Weighted clusters for the mixed-field Ising antiferromagnet on a modulated body-centred cubic lattice, J = (1, 0.6), g = 3, h = 1.5

Spins 1/2 with Pauli matrices X, Y, Z sit on an infinite body-centred cubic lattice with a periodic pattern of couplings. Its 3D cell has two sites (A1, A2), and A2(1,1,0) is A2 shifted by (1,1,0) cells. Each cell's eight bonds form two symmetry classes:
class 1, J₁ = 1: A1–A2, A1–A2(1,1,0), A1–A2(1,0,−1), A1–A2(0,1,−1) (making separate nets)
class 2, J₂ = 0.6: A1–A2(1,0,0), A1–A2(0,1,0), A1–A2(0,0,−1), A1–A2(1,1,−1) (making separate nets)
H = Σ J ZᵢZⱼ − h Σ Xᵢ − g Σ Zᵢ counts each bond once, with g = 3 and h = 1.5. Bound the ground-state energy per site, e.

Bounds are rounded outwards (lower ones down, upper ones up), and a tiny safety margin can shift even round values. Gaps and percentages come from the printed numbers.

Let z₁, z₂ be the means of ⟨ZZ⟩ over each class, x that of ⟨X⟩ over the sites and m that of ⟨Z⟩ over the sites. Then e = 2z₁ + 1.2 z₂ − 1.5 x − 3m. A site's X term anticommutes with its half of its bonds plus its Z term, of norm 6.2. Their squares add, so e ≥ −√(1.5² + 6.2²) ≥ −6.3789.

Any state bounds e from above. These repeat a unit along the given cell vectors, perhaps with commuting or disjoint gates on top, so that interval arithmetic can evaluate them on the infinite lattice.
optimized unit | repeated by | e ≤
two unentangled spins | (1,0,0) (0,1,0) (0,0,1) | −3.4212
two spins with 8 commuting gates exp(−iθSᶻSᶻ), one a bond, in local axes | (1,0,0) (0,1,0) (0,0,1) | −3.4218
one 16-site cluster | (2,0,0) (1,0,−2) (0,2,0) | −3.4215
one 16-site cluster joined by four 4-site gates | (2,0,0) (1,0,−2) (0,2,0) | −3.4217

For Anderson's cluster bound, spread one cell's total couplings, 4 for z₁, 2.4 for z₂, −3 for x and −6 for m, over the matching terms in a cluster, to make an operator W. Averaged over its symmetry copies, ⟨W⟩ = 2e in the ground state, so e ≥ λ/2 for its lowest eigenvalue λ. The weights can be tuned, and other terms added with weights that cancel over equivalent places, since neither changes that average. These are five of 47 clusters tried with tuned weights, each the best trade-off of bound and simplicity in its size range:
I, a class-2 bond with three of its 14 neighbours: A1, A2(1,0,0), A1(1,0,0), A2(1,1,0), A2(1,0,−1)
II, A1 with six of its eight neighbours: A1, A2(1,0,0), A2(0,1,0), A2(0,0,−1), A2(1,1,0), A2(1,0,−1), A2(0,1,−1)
III, a class-2 bond with six of its 14 neighbours: A1, A2(1,0,0), A2, A1(1,0,0), A1(0,−1,0), A1(0,0,1), A2(1,1,0), A2(1,0,−1)
IV, A1 with four of its eight neighbours and six further sites: A1, A2, A2(1,1,0), A2(1,0,−1), A2(0,1,−1), A1(1,0,0), A1(−1,0,0), A1(0,1,0), A1(0,−1,0), A1(0,0,1), A1(0,0,−1)
V, A1 with its eight neighbours and four further sites: A1, A2, A2(1,1,0), A2(1,0,−1), A2(0,1,−1), A2(1,0,0), A2(0,1,0), A2(0,0,−1), A2(1,1,−1), A1(1,1,−1), A1(1,−1,1), A1(−1,1,1), A1(−1,−1,−1)

The table has certified lower bounds on e, with the number of free weights in brackets. The gap is from a row's best bound to the best trial state's energy, relative to that energy's magnitude, 3.4218.
cluster | sites | bonds by class | equal weights | tuned weights | added pair terms | added three-site terms | gap | seconds
I | 5 | 3+3 | −3.9741 | −3.4310 (8) | −3.4296 (24) | −3.4289 (66) | 0.21% | 0.2
II | 7 | 3+3 | −5.4956 | −3.4239 (4) | −3.4238 (11) | −3.4238 (21) | 0.058% | 0.2
III | 8 | 6+7 | −3.4508 | −3.4234 (3) | −3.4231 (8) | −3.4231 (22) | 0.038% | 0.4
IV | 11 | 4+12 | −4.2095 | −3.4233 (4) | −3.4229 (12) | −3.4229 (42) | 0.032% | 3
V | 13 | 8+4 | −4.3975 | −3.4228 (7) | −3.4222 (26) | not run | 0.012% | 23
On V, tuned weights close 99.9% of the gap from −4.3975 and added pair terms 0.061%.

Number the sites of II from 1 to 7. Each row's terms share its weight evenly.
for | terms | equal weight | mean in a ground state of that W | tuned weight
z₁ | 1–5, 1–6, 1–7 | 4 | −0.978 | 4
z₂ | 1–2, 1–3, 1–4 | 2.4 | −0.965 | 2.4
x | 1 | −3/7 | 0.080 | −1.5
x | 2, 3, 4 | −9/7 | 0.251 | −0.6
x | 5, 6, 7 | −9/7 | 0.193 | −0.9
m | 1 | −6/7 | −0.997 | −3
m | 2, 3, 4 | −18/7 | 0.968 | −1.1
m | 5, 6, 7 | −18/7 | 0.981 | −1.9
Equal weights let m be −0.997 on site 1 but 0.981 on the equivalent site 5. Tuning gives these two terms the weights −3.0 and −0.63, and both means become 0.039 in a mixture of the tuned W's lowest states. With these rounded weights, interval Cholesky factorization proves W ≥ −6.8492, so e ≥ −3.4246. The table's −3.4239 comes from a separate certificate, with the weights tuned to seven decimals.

The best lower bound is the table's entry for V with added pair terms, whose certificate isn't printed. So −3.4222 ≤ e ≤ −3.4218. Diagonalizing 16 sites with periods (2,0,0) (0,2,0) (0,0,2) gives an uncertified −3.4219.

Retuning cluster IV, without added terms, at other values of h gives these bounds, beside its uncertified means:
h | e ≥ | z₁ | z₂ | x | m
0 | −3.2001 | −1.00 | −1.00 | 0.00 | 0.00
0.5 | −3.2251 | −0.99 | −0.99 | 0.10 | 0.005
1 | −3.2997 | −0.95 | −0.95 | 0.20 | 0.02
2 | −3.5951 | −0.82 | −0.82 | 0.39 | 0.06
2.5 | −3.8162 | −0.72 | −0.71 | 0.49 | 0.10
3.5 | −4.4241 | −0.44 | −0.43 | 0.72 | 0.17
Used as a trial state at another h, the original ground state has energy e + (−x)(h − 1.5), which can't be below that row's bound. Since e ≤ −3.4218, h = 2 gives x ≤ (−3.5951 + 3.4218)/(−0.5) ≤ 0.347 and h = 1 gives x ≥ (−3.2997 + 3.4218)/0.5 ≥ 0.244.